Rabi-coupled bosons on the triangular lattice at filling 1/2

Each site of the infinite triangular lattice holds any number of bosons a and b, with n = n_a + n_b. A site has 6 neighbours.
H = −Σ_⟨ij⟩ K_ij + Σ u_i, with K_ij = a_i†a_j + b_i†b_j + h.c. and u = 10n_a(n_a − 1) + 10n_b(n_b − 1) + 10n_a n_b − 5(a†b + b†a).
Bound e, the lowest energy per site at mean density ⟨n⟩ = 1/2.

Bounds and percentage ranges are rounded outwards (lower ends down, upper ends up). Gaps and other percentages come from the printed numbers.

Anderson's bound writes H as a sum of overlapping cluster Hamiltonians h, each at least its lowest level. A chemical potential handles the density: replacing u by v = u + 6n shifts e by 3. Each h conserves N = Σ n, so small N can be diagonalized (levels at or near the minimum are rounded down, to certified floors). For the tail of large N, h is bounded by a sum of one-site floors, since ±K_ij ≤ n_i + n_j, and minimizing over the composition, with a†b + b†a ≤ n, gives u ≥ (15/2)n² − 15n.
A bond has h = −K₁₂ + (1/6)(v₁ + v₂). On |b, b⟩, |a, b⟩, |a, a⟩, |b², 0⟩, |ab, 0⟩, |a², 0⟩ (symmetrized) it is [2, −(5/6)√2, 0, −2, 0, 0; −(5/6)√2, 2, −(5/6)√2, 0, −2, 0; 0, −(5/6)√2, 2, 0, 0, −2; −2, 0, 0, 16/3, −(5/6)√2, 0; 0, −2, 0, −(5/6)√2, 11/3, −(5/6)√2; 0, 0, −2, 0, −(5/6)√2, 16/3]. For N = 0…3 the lowest levels are 0, −0.8334, −0.803, 0.452. For whole n the floor is 1.25n² − 2.5n ≥ 2n − 4 on each end, so h ≥ 2N − 8, which is at least 0 from N = 4 on. So e ≥ −3 + 3 × (−0.8334) ≥ −5.501.

For the star of bonds around a site, let h be 0.53u + 3.96n at the centre, plus the mean of 0.47u + 3.59n − 3K over its 6 neighbours. For N = 0…7 the lowest levels are 0, −0.585, −0.885, −1.021, −1.0221, −0.891, −0.611, −0.143, and none is below 0.545 from there to N = 13. For whole n the floor is 3.975n² − 6.99n ≥ 2n − 5.015 on the centre and 0.5875n² − (323/300)n ≥ 2n − 3.9425 on each of 6 tips, so h ≥ 2N − 28.67, which is at least −0.67 from N = 14 on. The stars add up to H with u replaced by u + 7.55n, so e ≥ −3.775 − 1.0221 ≥ −4.798.

Trial states bound e from above. The best Gutzwiller product of one-site states that was found has probabilities P(0), P(1), … ≈ 0.531, 0.439, 0.030, <0.001, … with |⟨a⟩| = 0.46 and |⟨b⟩| = 0.46. From its unrounded amplitudes, on-site energy −2.062 and hopping −2.53 give e ≤ −4.592. Products of clusters of 2 sites, holding 1/6 of the bonds, give −4.600. Those of 3 sites, holding 1/3 of the bonds, give −4.610.

In the table, a cluster's bonds first have equal weights within a class, each with its share of its ends. Then each u, n and bond gets its own weight. The chemical potential is optimized for every entry. Sectors up to the listed N are certified one by one, on symmetric states, which hold the lowest level by Perron–Frobenius. Gaps from the reweighted bounds to −4.610 are relative to T = 2.53, the size of the hopping energy in the cluster product.
clusters | sites | N ≤ | states in the largest sector | e ≥ (equal) | e ≥ (reweighted) | gap | seconds
bonds | 2 | 18 | 670 | −5.501 | −5.501 | 35% | 0.2
pairs of adjacent bonds | 3 | 7 | 416 | −5.039 | −5.038 | 17% | 0.2
triangles | 3 | 7 | 152 | −5.012 | −5.012 | 16% | 0.06
two triangles on one bond | 4 | 8 | 1859 | −4.999 | −4.993 | 15% | 0.4
stars | 7 | 14 | 88426 | −4.798 | −4.797 | 7.4% | 18

For the stars, leaving the weights of n or of u unoptimized gives −4.798 or −4.798. With all weights free, also making equivalent sites agree on every P(n) up to n = 4 adds nothing visible. At the reweighted optimum (−4.797) the 7-site cluster has N = 3 and 4 with weights 0.50 and 0.50, and P(n) ≈ 0.525, 0.451, 0.024, <0.001, … on a site of degree 6, against 0.530, 0.441, 0.029, <0.001, … in the cluster product. Thus −4.797 ≤ e ≤ −4.610, and the Gutzwiller bound is too high by 0.71% to 8.2% of T.

With the hopping scaled by s, using reweighted two triangles on one bond:
s | e ≥ | Gutzwiller e ≤
1/4 | −3.046 | −2.915
1/2 | −3.658 | −3.413
3/4 | −4.312 | −3.978
5/4 | −5.690 | −5.239
3/2 | −6.399 | −5.908
2 | −7.840 | −7.287
As e is concave in s, the true hopping energy at s = 1 is at least (−7.84 + 4.61)/1 = −3.23 and at most (−4.61 + 3.046)/0.75 < −2.085.